Consistent marginals for the spin-(1, 3/2) XXZ two-leg ladder with single-ion anisotropy

Each cell n ∈ ℤ has spins aₙ and bₙ of lengths 1 and 3/2 (ħ = 1), and

H = Σₙ [aˣₙaˣₙ₊₁ + aʸₙaʸₙ₊₁ + bˣₙbˣₙ₊₁ + bʸₙbʸₙ₊₁ + 2 (aᶻₙaᶻₙ₊₁ + bᶻₙbᶻₙ₊₁ + aˣₙbˣₙ + aʸₙbʸₙ) + 4 aᶻₙbᶻₙ − (aᶻₙ)² − (bᶻₙ)²].

Bound the ground-state energy per cell, e, by requiring a cluster's density matrix to look translation invariant.

Gaps and percentages come from the printed, rounded numbers, unless stated otherwise.

On the consecutive sites b₁, a₂, b₂, a₃, b₃ (written b₁…b₃), sharing each term equally among its copies gives

K = aˣ₂aˣ₃ + aʸ₂aʸ₃ + (1/2) (bˣ₁bˣ₂ + bʸ₁bʸ₂ + bˣ₂bˣ₃ + bʸ₂bʸ₃) + 2 (aᶻ₂aᶻ₃ + aᶻ₂bᶻ₂ + aᶻ₃bᶻ₃) + bᶻ₁bᶻ₂ + bᶻ₂bᶻ₃ + aˣ₂bˣ₂ + aʸ₂bʸ₂ + aˣ₃bˣ₃ + aʸ₃bʸ₃ − (1/2) [(aᶻ₂)² + (aᶻ₃)²] − (1/3) [(bᶻ₁)² + (bᶻ₂)² + (bᶻ₃)²],

whose translates add up to H. The lowest sectors of K begin at −14.338 for total Sᶻ = ±½ (96 states), −16.391 for ±3/2 (81) and −11.415 for ±5/2 (57). So e ≥ −16.391 (bounds are verified and rounded outwards). Averaged over translations, the true state has the same reduced density matrix (marginal) on b₁a₂b₂ and b₂a₃b₃, and minimizing ⟨K⟩ under that condition raises the bound to −16.248. To see what matters, each row below requires one more operator to have the same mean on all its copies in the cluster. Each was picked for its gain and simplicity, from up to 13 tried at that step. Any last rows that gained almost nothing are left out.

operator | copies' means in the previous optimal density matrix | e ≥ | part of the full gain so far | lost if only this row is dropped (from unrounded values)
(bᶻₙ)²(aᶻₙ₊₁)² | 2.150, 2.081 | −16.335 | 39% | 0.4%
(bᶻₙ)² | 2.183, 2.170, 2.203 | −16.31901 | 50% | 4%
aˣₙbˣₙ + aʸₙbʸₙ | −0.324, −0.374 | −16.300 | 64% | 20%
bˣₙaˣₙ₊₁(bᶻₙ₊₁)² + bʸₙaʸₙ₊₁(bᶻₙ₊₁)² | 0.016, 0.092 | −16.260 | 92% | 34%
aᶻₙ(bᶻₙ)³ | −3.238, −3.253 | −16.252 | 97% | 6%

The multipliers of these conditions add terms that cancel between translates. Rounded, they give the certificate

K′ = aˣ₂aˣ₃ + aʸ₂aʸ₃ + 0.5 (bˣ₁bˣ₂ + bʸ₁bʸ₂) + 0.5 (bˣ₂bˣ₃ + bʸ₂bʸ₃) + 2 aᶻ₂aᶻ₃ + bᶻ₁bᶻ₂ + bᶻ₂bᶻ₃ + 1.7 (aˣ₂bˣ₂ + aʸ₂bʸ₂) + 0.3 (aˣ₃bˣ₃ + aʸ₃bʸ₃) + 2 aᶻ₂bᶻ₂ + 2 aᶻ₃bᶻ₃ − 0.5 (aᶻ₂)² − 0.5 (aᶻ₃)² + 0.4 (bᶻ₁)² − (bᶻ₂)² − 0.4 (bᶻ₃)² − 0.2 (bᶻ₁)²(aᶻ₂)² + 0.2 (bᶻ₂)²(aᶻ₃)² − 1.1 [bˣ₁aˣ₂(bᶻ₂)² + bʸ₁aʸ₂(bᶻ₂)²] + 1.1 [bˣ₂aˣ₃(bᶻ₃)² + bʸ₂aʸ₃(bᶻ₃)²] + 1.2 aᶻ₂(bᶻ₂)³ − 1.2 aᶻ₃(bᶻ₃)³.

The lowest sectors of K′ begin at −16.243 for total Sᶻ = ±½, −16.2534 for ±3/2 and −16.093 for ±5/2. So e ≥ −16.254. The last row's −16.252 uses the multipliers before rounding, and the full −16.248 uses all the conditions, in separate certificates.

Matrix-product states of bond dimension χ give e ≤ −16.165 (χ = 2), −16.2305 (χ = 4) and −16.2317 (χ = 8 to 32). The best product state found has −15.7500, so the correlation energy is about 0.4817. The table's three lower bounds impose no condition, equal means for the terms of H, and equal marginals. The gap from the third to −16.2317 is given relative to the correlation energy.

best cluster tried of each length | states | no condition | terms of H | marginals | gap | time
a₁…b₂ | 144 | −16.462 | −16.462 | −16.462 | 48% | 0.1 s
b₁…b₃ | 576 | −16.391 | −16.300 | −16.248 | 3.4% | 0.8 s
b₁…a₄ | 1728 | −16.376 | −16.2399 | −16.2351 | 0.71% | 12 s

Hence −16.2351 ≤ e ≤ −16.2317. The lower bound comes from the marginals on b₁…a₄, by a separate certificate that is not printed. On b₁…a₄, operators outside H close 59% of the gap left at −16.2399.

uncertified mean (a selection) | optimum on 5 spins | on 6 | trial state
aˣₙaˣₙ₊₁ + aʸₙaʸₙ₊₁ | −0.142 | −0.112 | −0.109
bˣₙbˣₙ₊₁ + bʸₙbʸₙ₊₁ | −0.247 | −0.231 | −0.224
aᶻₙaᶻₙ₊₁ | −0.955 | −0.955 | −0.956
bᶻₙbᶻₙ₊₁ | −2.166 | −2.168 | −2.170
aˣₙbˣₙ + aʸₙbʸₙ | −0.325 | −0.332 | −0.330
aᶻₙbᶻₙ | −1.450 | −1.453 | −1.454
(aᶻₙ)² | 0.975 | 0.976 | 0.977
(bᶻₙ)² | 2.190 | 2.192 | 2.193

The optimum has entropy 1.22 bits on b₁…b₃ but 1.28 on b₁a₂b₂, a drop that no translation-invariant state can have. On b₁…a₄ the drop is 0.047 bits.

With coefficient g on O = (aᶻₙ)² + (bᶻₙ)², equal marginals within b₁…b₃ and freshly optimized trial states with χ ≤ 16 give:

g | e ≥ | e ≤ | product state | gap | ⟨O⟩ at the optimum | in the trial state
−0.25 | −13.884 | −13.863 | −13.313 | 3.8% | 3.136 | 3.144
−0.5 | −14.670 | −14.650 | −14.125 | 3.8% | 3.148 | 3.154
−1 | −16.248 | −16.2317 | −15.7500 | 3.4% | 3.166 | 3.170
−1.5 | −17.835 | −17.819 | −17.375 | 3.6% | 3.179 | 3.182
−2 | −19.427 | −19.413 | −19.000 | 3.4% | 3.189 | 3.192